The ³P terms of f¹⁰ with a reversed quadrupole force: a test of Hund's first rule by pair counting

Ten electrons occupy the 14 states of one l = 3 shell, without spin–orbit coupling. They interact with the Slater–Condon parameters F₂ = −20, F₄ = 9 and F₆ = 1 (F₂ = F²/225, F₄ = F⁴/1089, F₆ = F⁶/7361.64, and F⁰ is dropped). Bound E, the lowest of the three ³P terms, and compare it with the term that Hund's rules pick.

Bounds are rounded outwards (lower ones down, upper ones up), and the certificate's collected terms down. Gaps and percentages come from the printed numbers.

H = Σ V_λ n_λ, where n_λ counts the pairs of orbital angular momentum λ, and the V_λ for λ = 0, 1, … are
¹S: 60 F₂ + 198 F₄ + 1716 F₆ = 2298
³P: 45 F₂ + 33 F₄ − 1287 F₆ = −1890
¹D: 19 F₂ − 99 F₄ + 715 F₆ = −556
³F: −10 F₂ − 33 F₄ − 286 F₆ = −383
¹G: −30 F₂ + 97 F₄ + 78 F₆ = 1551
³H: −25 F₂ − 51 F₄ − 13 F₆ = 28
¹I: 25 F₂ + 9 F₄ + F₆ = −418
Hund's term ⁵I occurs once and contains the determinant with m = 3, …, −3 up and m = 3, 2, 1 down. That has n₀ = 3/7, n₁ = 30/7, n₂ = 15/7, n₃ = 32/3, n₄ = 27/7, n₅ = 379/21 and n₆ = 39/7, so E(⁵I) = −8233.

Minimizing ⟨H⟩ over mean n_λ ≥ 0, under conditions that every state obeys, bounds E from below. Of the 45 pairs, spin 1 makes Y = n₁ + n₃ + n₅ = S(S + 1)/2 + 3·10·8/8 = 31 triplets. L = 1 fixes X = 2 n₁ + 6 n₂ + 12 n₃ + 20 n₄ + 30 n₅ + 42 n₆ at 2 + 10·8·12 = 962. So E ≥ −43070, at n₁ = 139/7, n₅ = 78/7 and n₆ = 14. The squares of the charge and spin multipoles of rank k ≤ 6 can't be negative: G_k = 10 + 2 Σ R_k n_λ ≥ 0 and G′_k = 30 + 2 (Σ_(λ odd) − 3 Σ_(λ even)) R_k n_λ ≥ 0, with the 6j symbol R_k = 7(−1)^λ{3 3 λ; 3 3 k}. The four holes form pairs too. In a channel of w = 2λ + 1 (singlet) or 3(2λ + 1) (triplet) states, reordering the operators counts h_λ = n_λ + w(1 − 2·10/14) ≥ 0 of them, so n₀ ≥ 3/7, n₁ ≥ 27/7, n₂ ≥ 15/7, n₃ ≥ 9, n₄ ≥ 27/7, n₅ ≥ 99/7 and n₆ ≥ 39/7. With v particles unpaired (the seniority), the quasi-spin Casimir gives n₀ = (10 − v)(6 − v)/28. The levels divide into 1 with v = 2 and 2 with v = 4, so n₀ ≤ 8/7.

Each step imposes the violated condition that raises the bound most. Only the closest runners-up are named, and bounds come from the unrounded minima.
1. G₆ = 10 + (1716 n₀ − 1287 n₁ + 715 n₂ − 286 n₃ + 78 n₄ − 13 n₅ + n₆)/858 is −19.9 there. Imposing G₆ ≥ 0 gives E ≥ −26138, at n₁ ≈ 10.51, n₂ ≈ 7.27, n₅ ≈ 20.49 and n₆ ≈ 6.73. In its place, n₄ ≥ 27/7 would give −29663, G′₁ (which was −64) would give −30687 and n₃ ≥ 9 would give −35672.
2. Imposing n₄ ≥ 27/7 gives E ≥ −16846, at n₁ ≈ 9.75, n₂ ≈ 5.51, n₄ = 27/7, n₅ ≈ 21.25 and n₆ ≈ 4.64. In its place, n₃ ≥ 9 would give −23604, G₃ (which was −16) would give −23839 and G′₃ (which was −15) would give −24026.
3. Imposing n₃ ≥ 9 gives E ≥ −14312, at n₁ ≈ 6.65, n₂ ≈ 3.42, n₃ = 9, n₄ = 27/7, n₅ ≈ 15.35 and n₆ ≈ 6.73. In its place, G₃ (which was −16) would give −14547.
4. Imposing n₀ ≥ 3/7 gives E ≥ −13453, at n₀ = 3/7, n₁ ≈ 6.86, n₂ ≈ 2.76, n₃ = 9, n₄ = 27/7, n₅ ≈ 15.14 and n₆ ≈ 6.96.
Now all 19 hold. For a certificate, subtract the conditions with rounded multipliers, collect terms, and give all 45 pairs the lowest coefficient:
H ≥ H − 849.2 G₆ − 2409 h₄ − 281.6 h₃ − 2004 h₀ − 741.4 (Y − 31) − 23.46 (X − 962)
≥ 49745.03 − 1404.40 n₀ − 1404.52 n₁ − 1404.43 n₂ − 1404.46 n₃ − 1404.40 n₄ − 1404.34 n₅ − 1404.31 n₆
≥ 49745.03 − 45·1404.52 ≥ −13459. The unrounded certificate, which isn't printed, proves the stronger −13453.

The best ³P vector in 26 determinants, with n_λ ≈ 0.47, 5.63, 3.00, 10.16, 3.99, 15.21, 6.54, gives E ≤ −11242. Its excess of 2217 over −13459 comes from the certificate's terms (multiplier times value in the unrounded state), led by 849.2·1.74 for G₆ (66.6%), 281.6·1.16 for h₃ (14.7%), 2409·0.134 for h₄ (14.6%) and 2004·0.0407 for h₀ (3.7%). The linear program (4 ms) leaves a gap of 73% of 3009, that vector's distance to ⁵I. For O cubic in the fermion operators, O†O + OO† ≥ 0 has no three-body part. These T1 and T2 conditions (90 ms) raise the bound to −12693 (gap 48%).
So −4460 ≤ E − E(⁵I) ≤ −3009, with the lower bound from the run with T1 and T2, whose own certificate isn't printed. The trial state proves that ⁵I isn't the ground term.

Lower and upper bounds on the lowest term of each of these types, measured from ⁵I:
term | how many | linear program | + T1, T2 | at most
³P | 3 | −5220 | −4460 | −3009
³D | 2 | −5126 | −4356 | −2724
³F | 4 | −4986 | −4146 | −1385
³G | 3 | −4798 | −3808 | −1675
³H | 4 | −4437 | −3368 | −2328
³I | 2 | −3809 | −2827 | −1537
³K | 2 | −2947 | −2180 | −781
³L | 1 | −1851 | −1334 | 1479
³M | 1 | −618 | 196 | 879